Ground-state positivity for a cluster–Ising model on an open chain of four sites

Each site has a spin ½ with Pauli matrices X, Y, Z, and a string is a product of these. Without a trial state, bound ⟨O⟩ from below in every ground state, for
  (a) H = −X₁Z₂ − Z₁X₂Z₃ − Z₂X₃Z₄ − Z₃X₄ − 2Z₁Z₂ − Z₂Z₃ − 2Z₃Z₄
    O = Z₂X₃Z₄
  (b) H = −4X₁Z₂ − Z₁X₂Z₃ − Z₂X₃Z₄ − 4Z₃X₄ − 3X₁X₂ − 3X₂X₃ − 3X₃X₄
    O = Z₃X₄
  (c) H = −3X₁Z₂ − 3Z₁X₂Z₃ − 3Z₂X₃Z₄ − 3Z₃X₄ − 4Z₁Z₂ − 4Z₂Z₃ − 4Z₃Z₄
    O = Z₁X₂Z₃
  (d) H = −2X₁Z₂ − 2Z₁X₂Z₃ − 2Z₂X₃Z₄ − 2Z₃X₄ − Z₁Z₂ − Z₂Z₃ − Z₃Z₄
    O = Z₃X₄

Lower bounds are rounded down. Percentages come from the rounded numbers as printed.

(a) No operator A can lower a ground state's energy E₀, so ⟨A†[H, A]⟩ = ⟨A†(H − E₀)A⟩ ≥ 0. Write Re for the Hermitian part. Squares have nonnegative means in any state. Take
  A₁ = 3Z₃ − iZ₂Y₃Z₄
    [H, A₁] = 6iZ₂Y₃Z₄ − 2Z₃ + 2X₃Z₄ + 4Z₂X₃
    Re(A₁†[H, A₁]) = −12 + 20Z₂X₃Z₄ + 2Z₂Z₃ + 4Z₃Z₄
  A₂ = 2X₂ + iY₂X₃Z₄ − 2X₂Z₃Z₄
    A₂†A₂ = 9 − 4Z₂X₃Z₄ − 8Z₃Z₄
Let W = 2Re(A₁†[H, A₁]) + A₂†A₂, and compare it with O term by term:
operator | coefficient in W | in 36·O
Z₂X₃Z₄ | 2·20 − 4 = 36 | 36
Z₂Z₃ | 2·2 = 4 | 0
Z₃Z₄ | 2·4 − 8 = 0 | 0
1 | 2·(−12) + 9 = −15 | 0
So 36·O = W + 15 − 4Z₂Z₃. As ⟨W⟩ ≥ 0 and no string's mean exceeds 1 in size, ⟨O⟩ ≥ (15 − 4)/36 = 11/36 ≥ 0.3055.

Numerically (uncertified) the mean is 0.535, of which the bound proves 57%.

(b) Take
  A₁ = 2X₃ + iY₃X₄
    [H, A₁] = −4iZ₁X₂Y₃ − 2Z₁X₂X₃X₄ − 16iY₃X₄ − 8X₃ + 6X₂Z₃X₄ + 6Z₃
    Re(A₁†[H, A₁]) = −32 + 10Z₁X₂Z₃ − 8Z₁X₂X₄ + 40Z₃X₄ + 6X₂X₃ + 6X₃X₄
  A₂ = 8 − 4Z₃X₄ − 4Z₁X₂Z₃ − 3X₂X₃ − 3X₃X₄ + 2Z₁X₂X₄
    A₂² = 118 − 80Z₃X₄ − 80Z₁X₂Z₃ − 48X₂X₃ − 48X₃X₄ + 64Z₁X₂X₄ + 18X₂X₄ − 12Z₁X₃X₄ − 12Z₁X₂X₃
Let W = 8Re(A₁†[H, A₁]) + A₂²:
operator | in W | in 240·O
Z₃X₄ | 8·40 − 80 = 240 | 240
Z₁X₂Z₃ | 8·10 − 80 = 0 | 0
Z₁X₂X₄ | 8·(−8) + 64 = 0 | 0
X₂X₃ | 8·6 − 48 = 0 | 0
X₃X₄ | 8·6 − 48 = 0 | 0
X₂X₄ | 18 | 0
Z₁X₃X₄ | −12 | 0
Z₁X₂X₃ | −12 | 0
1 | 8·(−32) + 118 = −138 | 0
So 240·O = W + 138 − 18X₂X₄ + 12Z₁X₃X₄ + 12Z₁X₂X₃. Thus ⟨O⟩ ≥ (138 − 18 − 12 − 12)/240 = 2/5 = 0.4.

Numerically the mean is 0.732, of which the bound proves 55%.

(c) Take
  A₁ = 3Z₂ − iZ₁Y₂Z₃
    [H, A₁] = 18iZ₁Y₂Z₃ − 6Z₂ + 8X₂Z₃ + 8Z₁X₂
    Re(A₁†[H, A₁]) = −36 + 60Z₁X₂Z₃ + 8Z₁Z₂ + 8Z₂Z₃
  A₂ = 10X₁ + 3iY₁X₂Z₃ + 4iY₁Z₂ − 5X₁Z₂Z₃
    A₂†A₂ = 150 − 60Z₁X₂Z₃ − 80Z₁Z₂ − 100Z₂Z₃ + 40Z₁Z₃
Let W = 13Re(A₁†[H, A₁]) + A₂†A₂:
operator | in W | in 720·O
Z₁X₂Z₃ | 13·60 − 60 = 720 | 720
Z₁Z₂ | 13·8 − 80 = 24 | 0
Z₂Z₃ | 13·8 − 100 = 4 | 0
Z₁Z₃ | 40 | 0
1 | 13·(−36) + 150 = −318 | 0
So 720·O = W + 318 − 24Z₁Z₂ − 4Z₂Z₃ − 40Z₁Z₃. Thus ⟨O⟩ ≥ (318 − 24 − 4 − 40)/720 = 25/72 ≥ 0.3472.

Numerically the mean is 0.609, of which the bound proves 57%.

(d) Take
  A₁ = 7Z₄ − 6iZ₃Y₄
    [H, A₁] = 28iZ₃Y₄ − 24Z₄ + 12X₄
    Re(A₁†[H, A₁]) = −336 + 340Z₃X₄ + 72Z₃Z₄
  A₂ = 4 − 9Z₃Z₄ + 8iY₄
    A₂†A₂ = 161 − 72Z₃Z₄ − 144Z₃X₄
Let W = Re(A₁†[H, A₁]) + A₂†A₂:
operator | in W | in 196·O
Z₃X₄ | 340 − 144 = 196 | 196
Z₃Z₄ | 72 − 72 = 0 | 0
1 | −336 + 161 = −175 | 0
So 196·O = W + 175. As ⟨W⟩ ≥ 0, ⟨O⟩ ≥ 25/28 ≥ 0.8928.

Numerically the mean is 0.968, of which the bound proves 92%.